³⁵Cl in the s1/2–d3/2 shell model with a contact force, spin 7/2

³⁵Cl is modelled as three protons and four neutrons outside an inert ²⁸Si core, in the finite basis of the orbits 1s1/2 and 0d3/2 at ε = 0 and 1.3 MeV. They interact only through the contact force −C b³ δ(r₁ − r₂), for oscillator orbitals of length b, with C = 100 MeV for pairs of isospin 0 and 80 MeV for isospin 1. Bound E, the lowest of the 9 levels with spin I = 7/2.

Bounds are rounded outwards (lower ones down, upper ones up). Gaps come from the printed numbers.

Diagonal elements of the interaction V, in MeV:
s1/2–s1/2, J = 0, 1: −3.25, −4.07
s1/2–d3/2, J = 1, 2: −1.98, −1.19 (T = 0) and 0, −0.63 (T = 1)
d3/2–d3/2, J = 0…3: −2.67, −2.00, −0.53, −2.00
Between J = 0 pairs in s1/2, d3/2, V ≈ [−3.25, −1.12; −1.12, −2.67].

Average over all determinants of protons (s1/2)² (d3/2)¹, neutrons (s1/2)² (d3/2)². Pair counts times means of the unrounded V, isospin 0 then 1, are 3·(−4.068) + 3·(−3.254) for s1/2–s1/2, 3·(−1.488) + 9·(−0.397) for s1/2–d3/2 and 1.25·(−2.000) + 1.75·(−0.889) for d3/2–d3/2. With Σε = 3.9, this centroid, taken without regard to spin, is −30.16.

H is the sum over 21 pairs of V + (ε₁ + ε₂)/6, whose lowest eigenvalues, with their (J, T), are at least −4.248 (1, 0), −3.977 (0, 1), −2.664 (1, 0) and −1.567 (3, 0). So E ≥ 21·(−4.248) ≥ −89.21. By Sasaki's bound one pair state holds at most (7 − 1)/2 = 3 pairs, so filling the multiplets gives E ≥ 9·(−4.248) + 9·(−3.977) + 3·(−2.664) ≥ −82.02.

Minimizing ⟨H⟩ over two-body density matrices that obey necessary conditions gives a lower bound. Coupled to good angular momentum, the matrix has 15 entries, with ⟨I²⟩ = 63/4 (which fixes the spin only on average) and ⟨T²⟩ ≥ 3/4. D, Q and G require ⟨O†O⟩ ≥ 0 for O = aa, a†a† and a†a, and T1 and T2 require ⟨O†O + OO†⟩ ≥ 0 for a†a†a† and a†a†a, in blocks labelled by the rank and isospin of O. Where a row's optimum clearly violates a block not yet imposed, one is named.
conditions | blocks, largest size | E ≥ | gap | violated eigenvalue | time
D | 6, 3 | −65.44 | 826% | G(1, 0): −4.9 | 10 ms
DQ | 12, 3 | −35.67 | 132% | G(1, 0): −0.55 | 10 ms
DG | 14, 4 | −31.63 | 38% | Q(1, 0): −0.038 | 20 ms
DQG | 20, 4 | −31.39 | 32% | T1(1/2, 1/2): −0.13 | 20 ms
+T1 | 27, 5 | −30.40 | 9.1% | T2(1/2, 1/2): −0.036 | 30 ms
+T2 | 36, 17 | −30.18 | 4.0% | – | 60 ms
From above, diagonalization (11 states, 9 ms) gives −30.01. So −30.18 ≤ E ≤ −30.01 MeV, with the lower bound from the +T2 row, whose own certificate isn't printed. Gaps to that upper bound are shares of 4.29 MeV, the depth of V's lowest eigenvalue.

In the trial state, the DQG certificate's squares make up its gap of 1.38 MeV (G 80%, Q 14%, D 6%). Of its 8 G blocks, these matter most. Listed, from unrounded values, are the lowest eigenvalue at the DQ optimum, the MeV lost if the block is dropped, its squares' value in the trial state, and the main transitions in its leading square.
block | eigenvalue | loss | value | transitions
(1, 0) | −0.55 | 0.26 | 0.16 | 60% s1/2→s1/2, 37% d3/2→s1/2
(1, 1) | −0.31 | 0.25 | 0.59 | 37% s1/2→s1/2, 35% d3/2→d3/2, 26% d3/2→s1/2
(0, 1) | −0.20 | 0.047 | 0.04 | 97% s1/2→s1/2
(2, 0) | −0.27 | 0.038 | 0.30 | 88% d3/2→s1/2, 11% s1/2→d3/2

The orbits' occupations (uncertified), and the number of pairs in the fullest J = 0 isotriplet:
optimum | s1/2 | d3/2 | pairs
DQ | 3.00 | 4.00 | 4.34
DQG | 3.66 | 3.34 | 2.81
+T1 | 3.84 | 3.16 | 2.89
+T2 | 3.95 | 3.05 | 2.95
diagonalization | 3.98 | 3.02 | 2.98

The lowest level of each of these spins, with the same H, has these two lower bounds and upper bound:
I | DQG | +T2 | E ≤
1/2 | −35.26 | −34.10 | −30.25
3/2 | −34.68 | −33.82 | −33.05
5/2 | −33.43 | −32.37 | −30.36
7/2 | −31.39 | −30.18 | −30.01
9/2 | −26.73 | −21.79 | −21.72
These figures can't order I = 1/2 against I = 3/2. Above the I = 3/2 level, I = 5/2 lies at 0.68 to 3.46, I = 7/2 lies at 2.87 to 3.81 and I = 9/2 lies at 11.26 to 12.10 MeV.